A Delsarte–Yudin test of an eigenspace embedding of the Johnson graph J(10, 4) as a ground state of 1/r² on S⁸⁹

N = 210 classical particles lie on the unit sphere in ℝ⁹⁰, and r is the chord between two. The energy E sums 1/r² over all 21945 pairs, and E₀ is its minimum. The candidate is the vertices of the Johnson graph J(10, 4), which is distance-regular with intersection array {24, 15, 8, 3; 1, 4, 9, 16}, projected on the eigenspace −4 of its adjacency matrix and normalized.

Bounds are rounded outwards (lower ones down, upper ones up). Unlike other decimals, differences from a bound (also as percentages) use its printed value.

A vertex has 24, 90, 80, 15 others at graph distances 1, 2, 3, 4. The eigenvalue equation for the inner products t_i at distance i reads 24t₁ = −4, 1 + 8t₁ + 15t₂ = −4t₁, 4t₁ + 12t₂ + 8t₃ = −4t₂, 9t₂ + 12t₃ + 3t₄ = −4t₃, so they are −1/6, 1/15, −1/20, 1/15. Their squares sum to 7/3 over all vertices, which confirms the dimension 210/(7/3) = 90.

With t = x·y = 1 − r²/2, a pair has f(t) = 1/(2 − 2t). The zonal polynomials of S⁸⁹ are P₁ = t, P₂ = (90t² − 1)/89, P₃ = (92t³ − 3t)/89, P₄ = (8648t⁴ − 552t² + 3)/8099, P₅ = (9024t⁵ − 940t³ + 15t)/8099, … Decimals are calculated from unrounded values, and then rounded.
t | partners n | f | P₂ | P₃ | P₄ | P₅
−1/6 | 24 | 3/7 | 3/178 | 2/2403 | −131/187434 | 8/93717
−1/20 | 80 | 10/21 | −31/3560 | 277/178000 | 4783/23140000 | −7.8444×10⁻⁵
1/15 | 105 | 15/28 | −3/445 | −583/300375 | 5189/58573125 | 9.0550×10⁻⁵
So E/N = ½ Σ n f = 8789/168. The candidate's structure factors S_k = 1 + Σ n P_k are S₁ = 0, S₂ = 0, S₃ = 2093/2225, S₄ = 1.0091, S₅ = 1.0053, so it's a 2-design. Any configuration's S_k are sums of squares, and for h = Σ c_k P_k,
2E/N = 210c₀ − h(1) + Σ n (f − h) + Σ_(k≥1) c_k S_k.
A bound needs h ≤ f and c₁, c₂, … ≥ 0.

Interpolating f at its own −1/6, −1/6, −1/20, −1/20, 1/15, 1/15 gives Newton coefficients 3/7, 18/49, 120/343, 800/2401, 6000/16807, 45000/117649, and h = 0.505736 + 0.517003 P₁ + 0.525877 P₂ + 0.523374 P₃ + 0.465675 P₄ + 0.343286 P₅. It proves E₀/N ≥ 51.661, and misses the candidate by (c₃S₃ + c₄S₄ + c₅S₅)/2 ≈ 0.654.

In an ideal 3-design, the 209 partners would have Σt = −1, Σt² = 4/3, Σt³ = −1. Gauss quadrature puts them at the roots of 357t² + 267t − 1, that is at −0.7516, 0.0037, with weights 2.36, 206.64. Let h touch f nearby. The divided differences of f at −2/3, −2/3, 0, 0 are
order 0: 3/10, 3/10, 1/2, 1/2
order 1: 9/50, 3/10, 1/2
order 2: 9/50, 3/10
order 3: 9/50
Newton's products expand as
t + 2/3 = 2/3 + P₁
(t + 2/3)² = 41/90 + (4/3) P₁ + (89/90) P₂
(t + 2/3)²t = 2/135 + (395/828) P₁ + (178/135) P₂ + (89/92) P₃
So h = 757/1500 + (2327/4600) P₁ + (623/1500) P₂ + (801/4600) P₃. The slack f − h = (9/50)(t + 2/3)²t²/(1 − t) is nonnegative on [−1, 1). Hence E₀/N ≥ (210c₀ − h(1))/2 = (210 × 757/1500 − 8/5)/2, and
52.190 ≤ E₀/N ≤ 52.316.

These bounds differ by 0.126, which is 24% of the 0.535 saved over random positions. Of the slack, 10.2% comes from t = −1/6, 5.2% from t = −1/20, 19.3% from t = 1/15 and 65.3% from S₃.

Lower degrees give 52.00 (degree 1, contacts at −0.005) and 52.16 (degree 2, contacts at −1, 0.002).